Weighted clusters for the mixed-field Ising antiferromagnet on the Shastry–Sutherland lattice, J = (1, 1), g = 1.2, h = 1.5

Spins 1/2 with Pauli matrices X, Y, Z sit on the infinite Shastry–Sutherland lattice (a square lattice with orthogonal diagonal dimers, equivalent to the tiling 3².4.3.4). Its 2D cell has four sites (A1 to A4), and A2(−1,0) is A2 shifted by (−1,0) cells. Each cell's ten bonds form two symmetry classes:
class 1, J₁ = 1: A1–A2, A1–A2(−1,0), A1–A3, A1–A3(0,1), A2–A4, A2–A4(0,1), A3–A4, A3–A4(−1,0) (making a connected net)
class 2, J₂ = 1: A1–A4(−1,1), A2–A3 (making dimers)
H = Σ J ZᵢZⱼ − h Σ Xᵢ − g Σ Zᵢ counts each bond once, with g = 1.2 and h = 1.5. Bound the ground-state energy per site, e.

Bounds are rounded outwards (lower ones down, upper ones up). Unless stated otherwise, gaps and percentages come from the printed numbers.

Let z₁, z₂ be the means of ⟨ZZ⟩ over each class, x that of ⟨X⟩ over the sites and m that of ⟨Z⟩ over the sites. Then e = 2z₁ + 0.5 z₂ − 1.5 x − 1.2 m. A site's X term anticommutes with its half of its bonds plus its Z term, of norm 3.7. Their squares add, so e ≥ −√(1.5² + 3.7²) ≥ −3.9925.

Any state bounds e from above. These repeat a unit along the given cell vectors, perhaps with commuting or disjoint gates on top, so that interval arithmetic can evaluate them on the infinite lattice.
optimized unit | repeated by | e ≤
four unentangled spins | (1,0) (0,1) | −1.9203
four spins with 10 commuting gates exp(−iθSᶻSᶻ), one a bond, in local axes | (1,0) (0,1) | −1.9460
one 16-site cluster | (2,0) (0,2) | −1.9418
one 16-site cluster joined by three 4-site gates | (2,0) (0,2) | −1.9514

For Anderson's cluster bound, spread one cell's total couplings, 8 for z₁, 2 for z₂, −6 for x and −4.8 for m, over the matching terms in a cluster, to make an operator W. Averaged over its symmetry copies, ⟨W⟩ = 4e in the ground state, so e ≥ λ/4 for its lowest eigenvalue λ. The weights can be tuned, and other terms added with weights that cancel over equivalent places, since neither changes that average. These are six of 47 clusters tried with tuned weights, each the best trade-off of bound and simplicity in its size range, except II, picked as a weaker contrast:
I, a class-1 bond with three of its seven neighbours: A1, A2, A3, A4(0,1), A1(1,0)
II, a class-2 bond with two of its six neighbours and two further sites: A1, A4(−1,1), A2(−1,0), A3(0,1), A2(0,1), A3(−1,0)
III, A1 with its five neighbours and one further site: A1, A4(−1,1), A2, A3, A4, A2(−1,0), A3(0,1)
IV, A1 with its five neighbours and three further sites: A1, A4(−1,1), A2, A3, A4, A2(−1,0), A3(0,1), A2(−1,1), A3(−1,1)
V, A1 with its five neighbours and five further sites: A1, A4(−1,1), A2, A3, A4, A2(−1,0), A3(0,1), A4(−1,0), A4(0,1), A1(1,0), A1(0,−1)
VI, a class-1 square with its eight neighbours: A1, A2, A4(0,1), A3(0,1), A3, A1(1,0), A2(0,1), A4(−1,1), A4, A1(0,1), A2(−1,0), A3(1,1)

The table has certified lower bounds on e, with the number of free weights in brackets. The gap is from a row's best bound to the best trial state's energy, relative to that energy's magnitude, 1.9514.
cluster | sites | bonds by class | equal weights | tuned weights | added pair terms | added three-site terms | gap | seconds
I | 5 | 4+2 | −2.3368 | −2.0395 (12) | −2.0160 (35) | −2.0149 (71) | 3.3% | 0.2
II | 6 | 4+3 | −2.8510 | −2.0882 (5) | −2.0515 (9) | none free | 5.1% | 0.2
III | 7 | 8+2 | −2.1705 | −2.0128 (12) | −1.9847 (34) | −1.9826 (82) | 1.6% | 2
IV | 9 | 10+3 | −2.2970 | −1.9988 (16) | −1.9797 (62) | not run | 1.5% | 5
V | 11 | 14+4 | −2.2248 | −1.9854 (20) | −1.9632 (109) | not run | 0.60% | 33
VI | 12 | 16+4 | −2.0780 | −1.9790 (7) | −1.9621 (41) | not run | 0.55% | 20
On VI, tuned weights close 78% of the gap from −2.0780 and added pair terms 13%. The 5 sites of I beat the 6 of II by 0.0366.

Number the sites of VI from 1 to 12. Each row's terms share its weight evenly.
for | terms | equal weight | mean in a ground state of that W | tuned weight
z₁ | 1–2, 1–4, 2–3, 3–4 | 2 | −0.673 | 3.5
z₁ | 1–5, 2–6, 3–7, 4–8 | 2 | −0.363 | 2.3
z₁ | 1–11, 2–9, 3–12, 4–10 | 2 | −0.555 | 1.54
z₁ | 5–9, 6–12, 7–10, 8–11 | 2 | −0.296 | 0.66
z₂ | 1–8, 2–5, 3–6, 4–7 | 2 | 0.207 | 2
x | 1, 2, 3, 4 | −2 | 0.543 | −4.97
x | 5, 6, 7, 8 | −2 | 0.815 | −0.06
x | 9, 10, 11, 12 | −2 | 0.725 | −0.97
m | 1, 2, 3, 4 | −1.6 | −0.007 | −3.33
m | 5, 6, 7, 8 | −1.6 | 0.333 | −0.84
m | 9, 10, 11, 12 | −1.6 | 0.165 | −0.63
Equal weights let z₁ be −0.673 on 1–2 but −0.296 on the equivalent 5–9. Tuning gives these two terms the weights 0.88 and 0.17, and both means become −0.398 in a mixture of the tuned W's lowest states. With these rounded weights, interval Cholesky factorization proves W ≥ −7.9159, so e ≥ −1.9790.

That optimum still tells apart operators that the lattice makes equivalent. Added terms equalize the sets (a), (b) and (c) in turn, each the best of up to four tried, using seven of the 34 further free weights.
set | added terms | mean just before its turn | weight
(a) | Y₁Y₂, Y₁Y₄, Y₂Y₃, Y₃Y₄ | 0.165 | 0.2
(a) | Y₁Y₅, Y₄Y₈, Y₂Y₆, Y₃Y₇ | 0.208 | 0.74
(a) | Y₁Y₁₁, Y₂Y₉, Y₄Y₁₀, Y₃Y₁₂ | 0.126 | −0.93
(a) | Y₅Y₉, Y₆Y₁₂, Y₇Y₁₀, Y₈Y₁₁ | 0.270 | −0.01
(b) | Y₁Y₃, Y₂Y₄ | −0.049 | 0.14
(b) | Y₆Y₉, Y₇Y₁₂, Y₈Y₁₀, Y₅Y₁₁ | −0.171 | −0.14
(c) | X₁Z₄, Z₁X₂, Z₂X₃, Z₃X₄ | 0.164 | −0.02
(c) | Z₁X₅, Z₂X₆, Z₃X₇, Z₄X₈ | 0.205 | 0.24
(c) | X₁Z₁₁, X₂Z₉, X₃Z₁₂, X₄Z₁₀ | 0.154 | −0.23
(c) | X₅Z₉, X₆Z₁₂, X₇Z₁₀, X₈Z₁₁ | 0.227 | 0.01
The eleven earlier weights are now 4.28, 3.65, 0.08, −0.01, 2, −5.51, −0.44, −0.05, −3.83, −1.11, 0.14. With this rounding, W ≥ −7.8610, so e ≥ −1.9653, a gain of 0.0137. With unrounded weights, the three steps bring 71%, 17% and 12% of the gain. The table's −1.9621 comes from a separate certificate, with all 41 free weights tuned to seven decimals.

The best lower bound is the table's entry for VI with added pair terms, whose certificate isn't printed. So −1.9621 ≤ e ≤ −1.9514, which is 0.0311 to 0.0418 below the unentangled state's −1.9203. Diagonalizing 16 sites with periods (2,0) (0,2) gives an uncertified −1.9583.
uncertified mean | optimum of cluster VI | best trial state | difference × coefficient in e
z₁ | −0.5174 | −0.5748 | −0.1148
z₂ | 0.4204 | 0.5160 | 0.0478
x | 0.6702 | 0.6263 | 0.0659
m | 0.1103 | 0.1003 | 0.0120
The last column adds up to 0.0109, which differs from cluster VI's gap of 0.0107 owing to rounding.

Retuning cluster V, without added terms, at other values of g gives these bounds, beside its uncertified means:
g | e ≥ | z₁ | z₂ | x | m
0.45 | −1.9238 | −0.57 | 0.42 | 0.65 | 0.04
0.7 | −1.9372 | −0.54 | 0.37 | 0.67 | 0.07
0.95 | −1.9573 | −0.49 | 0.29 | 0.69 | 0.10
1.45 | −2.0222 | −0.36 | 0.09 | 0.73 | 0.16
1.7 | −2.0676 | −0.32 | 0.03 | 0.74 | 0.20
2.2 | −2.1822 | −0.24 | −0.03 | 0.75 | 0.26
Used as a trial state at another g, the original ground state has energy e + (−m)(g − 1.2), which can't be below that row's bound. Since e ≤ −1.9514, g = 2.2 gives m ≤ (−2.1822 + 1.9514)/(−1) ≤ 0.231 and g = 0.45 gives m ≥ (−1.9238 + 1.9514)/0.75 ≥ 0.036.